Certifying the spin gap of a C₁₂H₁₂ hydrocarbon with one pentagon in the Hubbard model

The molecule is C₁₂H₁₂, with the SMILES C=CC1=C(C=C)C(=C)C(=C)C1=C. Its 12 carbons, numbered in that order, have one π orbital each, and the 12 bonds are 1–2–3–4–5–6, 7–8, 9–10, 11–12, 3–11, 4–7, 7–9 and 9–11. The Hamiltonian is H = −Σ tᵢⱼhᵢⱼ + U Σ nᵢ↑nᵢ↓, where hᵢⱼ = Σσ (c†ᵢσ cⱼσ + h.c.) hops along a bond. The hopping tᵢⱼ is 0.9 on 2–3, 3–11, 4–5, 4–7, 7–9 and 9–11, and 1.1 on the other bonds, with U = 1.5.

For 12 π electrons in this finite lattice model, E(S) is the lowest energy with total spin S. Which spin lies lowest, and by how much?

Bounds are rounded outwards (lower ones down, upper ones up). Gaps and percentages come from the rounded numbers.

The Hückel levels are −2.365, −1.549, −1.461, −1.100, −0.768, −0.397, 0.427, 0.674, 1.100, 1.271, 2.035 and 2.134, so 12 free electrons close a shell below a gap of 0.824. Atom by atom, the frontier orbitals are (0.33, 0.12, −0.35, −0.35, 0.12, 0.33, 0.15, 0.43, −0.10, −0.29, 0.15, 0.43) at −0.397 and (0.38, −0.15, −0.40, 0.40, 0.15, −0.38, 0.15, −0.38, 0, 0, −0.15, 0.38) at 0.427. The odd ring on atoms 3, 4, 7, 9 and 11 puts the graph outside Lieb's theorem. The table has the first four of the seven possible spins.

S | multiplets | free electrons | E(S) ≤ (Lanczos vector)
0 | 226,512 | −15.28 | −11.361
1 | 382,239 | −14.46 | −10.676
2 | 196,625 | −13.01 | −9.607
3 | 44,044 | −10.81 | −7.939

The trial states suggest Δ = E(1) − E(0) ≈ 0.685, but a positive lower bound on Δ needs a lower bound on E(1) above −11.361. We minimize ⟨H⟩ over moments for which ⟨A†B⟩ is a positive semidefinite matrix, and verify the dual solution in interval arithmetic. The sector enters as ⟨A†Z⟩ = 0 for Z = Σnᵢ − 12 and the total Sᶻ − S and S⁺, which annihilate a multiplet's top state. Moments are averaged over the symmetry (1↔6, 2↔5, 3↔4, 7↔11, 8↔12). Rung 0 draws A and B from 1, cᵢσ, nᵢ, nᵢ↑nᵢ↓, cᵢ↑cᵢ↓ and the spins Sᵢ, and each later rung adds a family, all together with adjoints, spin-rotated images and i ↔ j.

rung | added | moments | seconds | E(0) ≥ | E(1) ≥ | Δ ≥ | Δ ≤
0 | – | 261 and 474 | 0.6 | −15.280 | −14.438 | −3.077 | 4.604
1 | nᵢ↓cᵢ↑ on the 12 atoms | 364 and 680 | 1 | −11.622 | −11.104 | 0.257 | 0.946
2 | Sᶻᵢcⱼ↑ + S⁻ᵢcⱼ↓ on the 12 bonds | 733 and 1443 | 5.5 | −11.459 | −10.861 | 0.500 | 0.783
3 | Sᶻᵢcₖ↑ + S⁻ᵢcₖ↓ on the 17 pairs i, k two bonds apart | 1619 and 3401 | 42 | −11.408 | −10.812 | 0.549 | 0.732
4 | c†ᵢσ cⱼσ′ and cᵢσ cⱼσ′ on the 12 bonds | 1981 and 4355 | 76 | −11.405 | −10.804 | 0.557 | 0.729

Rung 1 is the first to prove Δ > 0, and the last bracket is 25% as wide as the expected gap. For the other spins, rung 1 without the condition on S⁺ gives E(S) ≥ −9.986 for all S ≥ 2. So the ground state is a singlet, and these bounds put every other spin at least 0.557 higher. The differences of each rung's two lower bounds, 0.518, 0.598, 0.596 and 0.601 from rung 1 on, are only estimates. At rung 2, a rotation-invariant mixture with only ⟨S²⟩ ≥ 2 has 733 moments and gives E(1) ≥ −11.463, a loss of 0.602. Keeping Sᶻ = 1 but dropping the condition on S⁺ gives −10.861, with no loss at these digits.

Some uncertified moments at rung 4, beside the symmetry-averaged trial states', are:

moment | S = 0, optimum | S = 0, trial | S = 1, optimum | S = 1, trial
⟨Sᶻ₁⟩ | 0.000 | 0.000 | 0.140 | 0.159
⟨Sᶻ₂⟩ | 0.000 | 0.000 | −0.004 | −0.015
⟨Sᶻ₃⟩ | 0.000 | 0.000 | 0.136 | 0.170
⟨Sᶻ₇⟩ | 0.000 | 0.000 | 0.006 | −0.009
⟨Sᶻ₈⟩ | 0.000 | 0.000 | 0.183 | 0.190
⟨Sᶻ₉⟩ | 0.000 | 0.000 | 0.013 | 0.004
⟨Sᶻ₁₀⟩ | 0.000 | 0.000 | 0.065 | 0.005
⟨h₁₂⟩ | 1.740 | 1.756 | 1.560 | 1.560
⟨h₂₃⟩ | 0.757 | 0.736 | 0.944 | 0.967
⟨h₃₄⟩ | 1.427 | 1.455 | 0.933 | 0.795
⟨h₃,₁₁⟩ | 0.718 | 0.696 | 0.911 | 0.956
⟨h₇₈⟩ | 1.639 | 1.662 | 1.392 | 1.422
⟨h₇₉⟩ | 0.657 | 0.642 | 0.722 | 0.654
⟨h₉,₁₀⟩ | 1.673 | 1.688 | 1.554 | 1.674
electrons per orbital at −0.768 | 1.936 | 1.941 | 1.858 | 1.917
electrons per orbital at −0.397 | 1.888 | 1.918 | 1.131 | 1.039
electrons per orbital at 0.427 | 0.103 | 0.076 | 0.830 | 0.974
electrons per orbital at 0.674 | 0.075 | 0.066 | 0.189 | 0.073

For other values of U the first rungs give these lower bounds on Δ.

U | E(0) ≤ | E(1) ≤ | difference | rung 1 | rung 2
1 | −12.540 | −11.816 | 0.724 | 0.478 | 0.617
2 | −10.306 | −9.656 | 0.650 | 0.053 | 0.393
4 | −7.168 | −6.658 | 0.510 | −0.495 | 0.088
8 | −4.148 | −3.833 | 0.315 | −0.687 | −0.072
16 | −2.170 | −2.002 | 0.168 | −0.481 | −0.059